Foreseeing from small pieces where a 2-RDM bound needs help: three C–H σ bonds of the methanethiolate ion with its C–H3, C–H4 and C–H5 bonds stretched to 1.90 Å

The methanethiolate ion (CH₃S⁻, SMILES C[S-]), with its C–H3, C–H4 and C–H5 bonds stretched from 1.10 to 1.90 Å. We keep 6 electrons in 6 localized RHF/6-31G* orbitals, and freeze the other 20. Filled in the mean field: 1 = σ(C–H3), 2 = σ(C–H4), 3 = σ(C–H5). Empty: 4 = σ*(C–H3), 5 = σ*(C–H4), 6 = σ*(C–H5).

H = Σ h_pq E_pq + ½ Σ (pq|rs)(E_pq E_rs − δ_qr E_ps), where E_pq = a_p†a_q + b_p†b_q, and a and b annihilate up and down electrons. Our bounds are for this finite model, defined by these rounded integrals, with h_pq = h_qp, (pq|rs) = (qp|rs) = (rs|pq) and all others zero. Repulsion integrals under 15 were replaced by their mean field. All energies are in millihartree.
h11 = −1768, h22 = −1768, h33 = −1768, h44 = −1623, h55 = −1623, h66 = −1623, h12 = −77, h13 = −77, h14 = −270, h15 = −14, h16 = −14, h23 = −77, h24 = −14, h25 = −270, h26 = −14, h34 = −14, h35 = −14, h36 = −270, h45 = 1, h46 = 1, h56 = 1
(11|11) = 448, (11|22) = 271, (11|33) = 271, (11|44) = 448, (11|55) = 302, (11|66) = 301, (22|22) = 448, (22|33) = 271, (22|44) = 302, (22|55) = 448, (22|66) = 301, (33|33) = 449, (33|44) = 302, (33|55) = 302, (33|66) = 448, (44|44) = 487, (44|55) = 349, (44|66) = 349, (55|55) = 487, (55|66) = 349, (66|66) = 487
(14|14) = 144, (25|25) = 144, (36|36) = 144, (45|45) = 21, (46|46) = 21, (56|56) = 21
(11|14) = −21, (11|15) = −15, (11|16) = −16, (11|23) = 18, (11|24) = 27, (11|25) = 73, (11|34) = 27, (11|36) = 73, (11|56) = −17, (22|13) = 18, (22|14) = 73, (22|15) = 27, (22|24) = −15, (22|25) = −21, (22|26) = −16, (22|35) = 27, (22|36) = 73, (22|46) = −17, (33|12) = 18, (33|14) = 73, (33|16) = 27, (33|25) = 73, (33|26) = 27, (33|34) = −15, (33|35) = −15, (33|36) = −21, (33|45) = −17, (44|14) = 18, (44|23) = 23, (44|24) = 21, (44|25) = 97, (44|34) = 21, (44|36) = 97, (44|56) = −21, (55|13) = 23, (55|14) = 97, (55|15) = 21, (55|25) = 18, (55|35) = 21, (55|36) = 97, (55|46) = −21, (66|12) = 23, (66|14) = 96, (66|16) = 22, (66|25) = 96, (66|26) = 22, (66|36) = 18, (66|45) = −21
(12|14) = 24, (12|25) = 24, (13|14) = 24, (13|36) = 24, (14|25) = 39, (14|36) = 39, (14|45) = −19, (14|46) = −19, (23|25) = 24, (23|36) = 24, (25|36) = 39, (25|45) = −19, (25|56) = −19, (36|46) = −19, (36|56) = −19

We want to raise a lower bound on the energy E of the lowest singlet. In a large molecule, trying every condition would be too slow. Can small pieces of it, as in the method of increments, tell us which to add? The variational 2-RDM (two-electron reduced density matrix) lower bound, or bootstrap, is a semidefinite program. Its unknowns are the one- and two-body moments (expectation values), and it minimizes ⟨H⟩ under conditions that the true state meets. The moments that it finds, the minimizer, need not be those of any state. They can be taken real, and averaged over spin rotations. We start with the sum rules ⟨N⟩ = 6, ⟨E_pq N⟩ = 6⟨E_pq⟩ and ⟨S²⟩ = 0, and with ⟨O†O⟩ ≥ 0 for every O that removes two electrons (the P condition), adds two (Q) or moves one (G). At each step we try several further conditions, and keep the cheapest that gains at least nine tenths as much as the best.

For orbital 1, say, α1 = a1†a1, β1 = b1†b1, α1′ = 1 − α1, n1 = E11, and m1 = 2 − n1. A configuration lists the number of electrons in each orbital. The upper bound comes from a trial state, here the lowest singlet eigenvector, at −6127.448. Its main configurations, with their weights rounded down, are 222000 82.3%, 220002 4.9%, 022200 4.7%, 202020 4.7%, 020202 0.26%, 200022 0.26%. Numbers are computed in floating point unless they are called proved. Proved bounds are rounded outwards. Unproved energies and gains can be off by 1 in their last digit, as we round them so that they add up. Working uses the printed numbers, an expectation value given without working uses the unrounded moments, and a 0 may be a small number rounded.

We group each empty orbital with the filled one with which it has the largest exchange integral (pq|pq), which gives {1,4}, {2,5} and {3,6}. A piece is a few of these groups, with the other orbitals frozen at their mean-field occupations. P, Q and G are exact for two electrons or two holes, so the error starts with pairs of groups. We compare them with the lowest singlet of each such piece that has two to four empty orbitals.
piece | filled orbitals | largest integral that excites both | gap
{1,2,4,5} | σ(C–H3) and σ(C–H4) | (14|25) = 39 | 1.947
{1,3,4,6} | σ(C–H3) and σ(C–H5) | (14|36) = 39 | 1.910
{2,3,5,6} | σ(C–H4) and σ(C–H5) | (25|36) = 39 | 1.910
If these errors simply added, the whole bound's would be 5.767.

Step 1. P, Q and G give −6135.791, which leaves a gap of 8.343. We show a few of the moments, rounded, in units of 10⁻⁴. We mostly pick ones that differ a lot from the trial state's, or that a test below depends on.
moment | meaning | trial state | minimizer
m1n5 | holes in σ(C–H3) times electrons in σ*(C–H4) | 197 | 781
m1n6 | holes in σ(C–H3) times electrons in σ*(C–H5) | 197 | 760
m2n4 | holes in σ(C–H4) times electrons in σ*(C–H3) | 197 | 781
m3n4 | holes in σ(C–H5) times electrons in σ*(C–H3) | 200 | 766
m3n6 | holes in σ(C–H5) times electrons in σ*(C–H5) | 2300 | 2634
E41 | an electron from σ(C–H3) to σ*(C–H3) | 103 | 107
E63 | an electron from σ(C–H5) to σ*(C–H5) | 97 | 102
Against the trial state, the minimizer changes the terms of H that move no electrons by +22.97. Among the others, it saves most on moving an electron from σ(C–H5) to σ*(C–H5) (−2.48), then an electron from σ(C–H3) to σ*(C–H3) (−2.32), then an electron from σ(C–H4) to σ*(C–H4) (−2.32).
With K = n4 + n5 + n6 electrons excited, ⟨K(K − 1)⟩/⟨K⟩ would be 1 for double excitations alone. It is 1.20 in the trial state and 1.85 in the minimizer, whose excitations come in larger bunches.

To find the numbered tests, we scan thousands of simple inequalities at the minimizer, and pick a few that it breaks, favouring short ones with a large estimated gain.

Erdahl's T1 condition is ⟨O†O + OO†⟩ ≥ 0 for any sum O of products of three annihilators. The three-body terms cancel.
(1) This tests the amplitude for moving an electron from σ(C–H3) to σ*(C–H5) with the T1 operators u = b1a3a6, v = b2a3a6 and w = a3a6b6, writing (u,v) for ⟨u†v + vu†⟩.
(u,u) = ⟨β1α3α6 + β1′α3′α6′⟩ = ⟨α6 + β1′α3′ − β1′α6 − α3′α6⟩ = 733 + 171 − 173 − 677 = 54
(v,v) = ⟨β2α3α6 + β2′α3′α6′⟩ = ⟨α6 + β2′α3′ − β2′α6 − α3′α6⟩ = 733 + 171 − 173 − 677 = 54
(w,w) = ⟨α3α6β6 + α3′α6′β6′⟩ = ⟨α3′ − α3′α6 − α3′β6 + α6β6⟩ = 735 − 677 − 640 + 658 = 76
(u,v) = ⟨−b2†b1α3′ + b2†b1α6⟩ = −(−50) + (−54) = −4
(u,w) = ⟨−b6†b1α3′ + b6†b1α6⟩ = −65 + (−8) = −73
(v,w) = ⟨−b6†b2α3′ + b6†b2α6⟩ = −65 + (−8) = −73
For O = u + v + w, (O,O) = 54 + 54 + 76 + 2(−4) + 2(−73) + 2(−73) = −116, which is impossible. The trial state gives 68.

T2 is like T1, but for products of a creator followed by two annihilators. Braces limit O to some orbitals. Doublet or quartet limits O to that spin. We can ask that a few orbitals have a positive reduced density matrix, with only the electron numbers and spins that the other orbitals can complete. Its higher moments are new unknowns, shared with any other condition on those orbitals.
A condition's cost is its number of Lagrange multipliers: one for an equation or inequality, and r(r + 1)/2 for each spin block with r rows, which makes 2034 for P, Q and G. Its gain is the rise in the bound when we add it and solve again. Its gain in its piece is defined in the same way, for the piece made of its own orbitals, with the conditions kept so far that lie there.
condition | cost | gain in its piece | gain
T1 on {2,3,5,6} | 220 | 1.431 | 0.718
quartet T2 on {1,2,4,5} | 300 | 1.470 | 0.707
quartet T2 on {1,3,4,6} | 300 | 1.431 | 0.715
quartet T2 on {2,3,5,6} | 300 | 1.431 | 0.715
density matrix of {1,2,4,5} | 860 | 1.947 | 1.215
density matrix of {1,3,4,6} | 860 | 1.910 | 1.180
We keep the density matrix of {1,2,4,5}, and the gap falls to 7.128.

Step 2.
moment | meaning | trial state | minimizer
m1n6 | holes in σ(C–H3) times electrons in σ*(C–H5) | 197 | 758
m3n4 | holes in σ(C–H5) times electrons in σ*(C–H3) | 200 | 770
m3n5 | holes in σ(C–H5) times electrons in σ*(C–H4) | 200 | 770
m3n6 | holes in σ(C–H5) times electrons in σ*(C–H5) | 2300 | 2600
E41² | a pair from σ(C–H3) to σ*(C–H3) | −4465 | −4607
⟨K(K − 1)⟩/⟨K⟩ is 1.69, against 1.20 in the trial state.

The negative eigenvalues of the whole T1 matrix, over spin orbitals, add up to −5026 in those units, with most weight on products of the orbitals 146 (8%), 256 (8%), 346 (8%) and 356 (8%). Those of T2 add up to −22086, led by 6†36 (3%), 6†14 (3%), 6†25 (3%) and 4†36 (2%).

(2) This tests the amplitude for moving an electron from σ(C–H3) to σ*(C–H5) with the T1 operators u = b1a3a6, v = a3a6b6 and w = a3a5b5.
(u,u) = ⟨β1α3α6 + β1′α3′α6′⟩ = ⟨α6 + β1′α3′ − β1′α6 − α3′α6⟩ = 713 + 176 − 178 − 667 = 44
(v,v) = ⟨α3α6β6 + α3′α6′β6′⟩ = ⟨α3′ − α3′α6 − α3′β6 + α6β6⟩ = 723 − 667 − 633 + 658 = 81
(w,w) = ⟨α3α5β5 + α3′α5′β5′⟩ = ⟨α3′ − α3′α5 − α3′β5 + α5β5⟩ = 723 − 208 − 177 + 629 = 967
(u,v) = ⟨−b6†b1α3′ + b6†b1α6⟩ = −64 + (−5) = −69
(u,w) = ⟨a5†b5†b1a6⟩ = −42
(v,w) = ⟨a6†b6†b5a5⟩ = −155
For O = 7u + 6v + w, (O,O) = 49(44) + 36(81) + 967 + 84(−69) + 14(−42) + 12(−155) = −2205, which is impossible. The trial state gives 2745.

T2′ extends T2 by letting each of its two squares add its own single annihilators, on any of the same orbitals, to O.
condition | cost | gain in its piece | gain
T1 on {1,2,4,5} | 220 | 0.000 | 0.000
T1 on {1,3,4,6} | 220 | 1.431 | 0.908
T1 on {2,3,5,6} | 220 | 1.431 | 0.908
density matrix of {1,3,4,6} | 860 | 1.910 | 1.473
density matrix of {2,3,5,6} | 860 | 1.910 | 1.473
T2′ on {1,2,4,5} | 2928 | 0.000 | 0.000
T2′ on {1,3,4,6} | 2928 | 1.835 | 1.122
The last addition has raised the gain of T1 on {2,3,5,6} from 0.718 to 0.908. We keep the density matrix of {1,3,4,6}, and the gap falls to 5.655.

Step 3.
moment | meaning | trial state | minimizer
m2n6 | holes in σ(C–H4) times electrons in σ*(C–H5) | 197 | 711
m3n5 | holes in σ(C–H5) times electrons in σ*(C–H4) | 200 | 717
E52² | a pair from σ(C–H4) to σ*(C–H4) | −4465 | −4601
E53m2 | an electron from σ(C–H5) to σ*(C–H4), times holes in σ(C–H4) | 21 | 179
E62E53 | electrons from σ(C–H4) to σ*(C–H5) and from σ(C–H5) to σ*(C–H4) | 383 | −70
⟨K(K − 1)⟩/⟨K⟩ is 1.46, against 1.20 in the trial state.

(3) This tests the amplitude for moving an electron from σ(C–H5) to σ*(C–H4) with the T1 operators u = a2b3a6, v = b2a3a6 and w = b2a5a6.
(u,u) = ⟨α2β3α6 + α2′β3′α6′⟩ = ⟨α6 + α2′β3′ − α2′α6 − β3′α6⟩ = 697 + 166 − 192 − 624 = 47
(v,v) = ⟨β2α3α6 + β2′α3′α6′⟩ = ⟨α6 + β2′α3′ − β2′α6 − α3′α6⟩ = 697 + 166 − 163 − 655 = 45
(w,w) = ⟨β2α5α6 + β2′α5′α6′⟩ = ⟨β2′ − β2′α5 − β2′α6 + α5α6⟩ = 686 − 610 − 163 + 166 = 79
(u,v) = ⟨−a2†b3†b2a3⟩ = 7
(u,w) = ⟨−a5†b2†b3a2⟩ = 43
(v,w) = ⟨−a5†a3β2′ + a5†a3α6⟩ = −66 + (−10) = −76
For O = u − v − w, (O,O) = 47 + 45 + 79 − 2(7) − 2(43) + 2(−76) = −81, which is impossible. The trial state gives 73.

condition | cost | gain in its piece | gain
T1 on {2,3,5,6} | 220 | 1.431 | 1.155
quartet T2 on {1,2,4,5} | 300 | 0.000 | 0.000
quartet T2 on {1,3,4,6} | 300 | 0.000 | 0.000
density matrix of {2,3,5,6} | 860 | 1.910 | 1.815
T2′ on {1,2,4,5} | 2928 | 0.000 | 0.000
T2′ on {1,3,4,6} | 2928 | 0.000 | 0.000
The last addition has raised the gain of T1 on {2,3,5,6} from 0.908 to 1.155. We keep the density matrix of {2,3,5,6}, and the gap falls to 3.840.

In one more step we solve with 6 conditions, but find none that narrows the gap, so we stop.

At three of the three steps, a condition with the largest gain in its piece also gained most in the whole. These three additions cost 2580. Leaving out each addition in turn would lose 1.861, 1.815 and 1.815. For comparison, P, Q and G would leave 2.999 with all of T1 at a cost of 2695, or 0.422 with all of T2′ at a cost of 30201.

For the conditions that we kept, the Lagrange multipliers write H as a constant plus terms with nonnegative expectation values (a sum-of-squares certificate, too long to print). Rounding them and the trial state, checking in exact arithmetic and rounding the result outwards proves −6131.288 ≤ E ≤ −6127.447.
Evaluating the certificate in the trial state shows where the remaining gap is, rounded so as to add up: 0.042 in P, 0.230 in Q, 2.685 in G, 0.291 in the density matrix of {1,2,4,5}, 0.296 in the density matrix of {1,3,4,6} and 0.296 in the density matrix of {2,3,5,6}.